Relaxation rate of a kinetically constrained three-state chain

In equilibrium the sites of an infinite chain independently hold 0, 1 or 2, with probabilities 1/6, 1/2 and 1/3. Site i is redrawn at rate 1 in the surroundings 0·0, 0·1, 0·2, 1·2, 2·0, 2·1 and at rate 2 in the surroundings 1·1, 2·2 (the dot is site i), and is frozen otherwise. Bound the generator's gap Δ.

All bounds are rounded outwards (lower ones down, upper ones up). The percentage width comes from the printed bounds, as does the percentage after “at least”, which is rounded down.

Minus the generator is H = Σhᵢ, where hᵢ = g(1 − average over site i), and the rate g depends on the context, which is written with a dot for that site. A site with 1 on its right is always mobile, so that string can spread to free any site, and only constants are invariant.

On 2 free sites (in parentheses) between fixed ones, the slowest blocks of H are
0(00,01,02,10,11,12,20,21,22)0: [[10,−3,−2,−3,0,0,−2,0,0], [−1,8,−2,0,−3,0,0,−2,0], [−1,−3,9,0,0,−3,0,0,−2], [−1,0,0,3,0,0,−2,0,0], [0,−1,0,0,3,0,0,−2,0], [0,0,−1,0,0,3,0,0,−2], [−1,0,0,−3,0,0,9,−3,−2], [0,−1,0,0,−3,0,−1,7,−2], [0,0,−1,0,0,−3,−1,−3,8]]/6, characteristic polynomial x(x − 1)²(x − 2)²(2x² − 4x + 1)², eigenvalues 0, (2 − √2)/2 (×2), 1 (×2), (2 + √2)/2 (×2), 2 (×2)
2(00,01,02,10,11,12,20,21,22)0: [[10,−3,−2,−3,0,0,−2,0,0], [−1,8,−2,0,−3,0,0,−2,0], [−1,−3,14,0,0,−6,0,0,−4], [−1,0,0,3,0,0,−2,0,0], [0,−1,0,0,3,0,0,−2,0], [0,0,−2,0,0,6,0,0,−4], [−1,0,0,−3,0,0,9,−3,−2], [0,−1,0,0,−3,0,−1,7,−2], [0,0,−2,0,0,−6,−1,−3,12]]/6, characteristic polynomial x(x − 2)(2x² − 4x + 1)(3x² − 12x + 10)(6x³ − 24x² + 25x − 6), eigenvalues 0, (2 − √2)/2, 0.344, 1.17, (6 − √6)/3, …

A short certificate, checked exactly, is M = 0.58{h₁,h₂} + 0.42{h₂,h₃} + {h₁,h₃} + ΣᵢΣ_P aᵢ(P) g(P) Pᵢ ≥ 0, where h = Σg(P) P, with one projector P for each context:
context | g | a₁, a₂, a₃ | g − Σa
0·0 | 1 | −0.3, 0.6, 0.25 | 0.45
0·1 | 1 | 0.27, 0.1, 0.18 | 0.45
0·2 | 1 | 0.15, 0.2, 0.2 | 0.45
1·1 | 2 | 0.66, 0.8, 0.09 | 0.45
1·2 | 1 | 0.25, 0.35, −0.05 | 0.45
2·0 | 1 | −0.65, 0.7, 0.5 | 0.45
2·1 | 1 | 0.35, 0.2, 0 | 0.45
2·2 | 2 | 0.85, 0.45, 0.25 | 0.45
The anticommutators have total weight 1 at each distance up to 2, as in H², and farther terms commute and have products ≥ 0. So the translates of M add up to at most H² − 0.45H, and Δ ≥ 0.45.

Upper bounds. A test function Σₓe^(ikx)uₓ gives Δ ≤ f/S, its Dirichlet form over its variance, per site. Below, [w] is 1 where the string w occurs and 0 elsewhere. For u = [100] at k = π, f sums probability × rate × |change|² over one direction of each move that contributes: 0(2→1)00 1/648 × 1/2 × 1; 00(1→0)00 1/2592 × 1/6 × 1; 10(1→0)01 1/288 × 1/6 × 1; 10(1→0)02 1/432 × 1/6 × 1; 10(1→0)1 1/48 × 1/6 × 1; 10(1→0)2 1/72 × 1/6 × 1; 10(2→0) 1/36 × 1/6 × 1; 20(1→0)00 1/1296 × 1/6 × 1; 2(1→0)00 1/216 × 1/6 × 1; 2(2→1)00 1/324 × 1/2 × 1. S is the Fourier sum of the covariances at all distances. The best few distinct bounds from each length of string, with k the best multiple of π/2 or π/3 for each u:
u | mean | covariance at distance 0, 1, … | k | S | f | Δ ≤
[0] | 1/6 | 5/36 | 0 | 5/36 | 115/648 | 23/18
[00] | 1/36 | 35/1296, 5/1296 | 0 | 5/144 | 55/1296 | 11/9
[10] | 1/12 | 11/144, −1/144 | π | 13/144 | 49/432 | 49/39
[100] | 1/72 | 71/5184, −1/5184, −1/5184 | π | 71/5184 | 19/1296 | 76/71
[201] | 1/36 | 35/1296, −1/1296, −1/1296 | 2π/3 | 37/1296 | 61/1296 | 61/37
Optimizing u on 1, 2, 3, 4, 5 sites (2, 6, 18, 54, 162 parameters, 0.2 s) gives Δ ≤ 23/18, 1.03, 0.777, 0.7507, 0.7493 at k = 0, 0, π, π, π.

Lower bounds. Let εₘ be the least nonzero level of m consecutive terms with the worst fixed boundary. Terms more than 1 apart commute, so their products are ≥ 0, and ‖h‖ ≤ 2. Squaring the block and adding its translates, as Knabe did, then gives Δ ≥ (mεₘ − 2)/(m − 1), which no length below makes positive. More flexibly, a semidefinite program makes Σᵢⱼhᵢhⱼ/(m − |i − j|) − γΣhᵢ/m + Y⊗1 − 1⊗Y ≥ 0 on the block, where Y acts on the excited states of m − 1 terms, within each class of strings that they connect. Over all translates Y cancels and only distant products are missing, so H² ≥ γH and Δ ≥ γ.
m | largest matrix | εₘ ≥ | that boundary | unknowns in Y | γ | seconds
2 | 9 | 0.2928 | 0…0 | 24 | 0.0231 | 0.06
3 | 27 | 0.1533 | 0…0 | 316 | 0.664 | 0.2
4 | 81 | 0.1595 | 1…0 | 3159 | 0.7473 | 9.7
5 | 243 | 0.1598 | 1…0 | – | not run | 0.3

What mattered at m = 3. Each version of that inequality is limited by a worst block state (uncertified), whose products at distance 0, 1, … add up to about the best γ, in units of its energy. With Y = 0 it has 15, 57, 28% of its energy on successive terms, whereas Y forces equal shares.
version | % of its energy in the leading contexts | products by distance | γ
Y = 0 | 2·0: 53, 0·0: 27, 1·1: 13, 1·2: 4, the rest: 3 | 1.137, −1.469, 0.063 | none
no products beyond distance 1 | 0·1: 19, 2·0: 19, 0·0: 14, 1·2: 13, the rest: 35 | 1.160, −0.709 | 0.450
full | 0·1: 25, 1·1: 18, 1·2: 18, 0·2: 16, the rest: 23 | 1.204, −0.642, 0.103 | 0.664

So 0.7473 ≤ Δ ≤ 0.7493, a width of 0.27% of the upper bound. The level ε₅ ≤ 0.1599, with ≈0, 1, 18, 56, 25% of its energy on successive terms, lies at least 78% below Δ: the ends put it inside the bulk gap.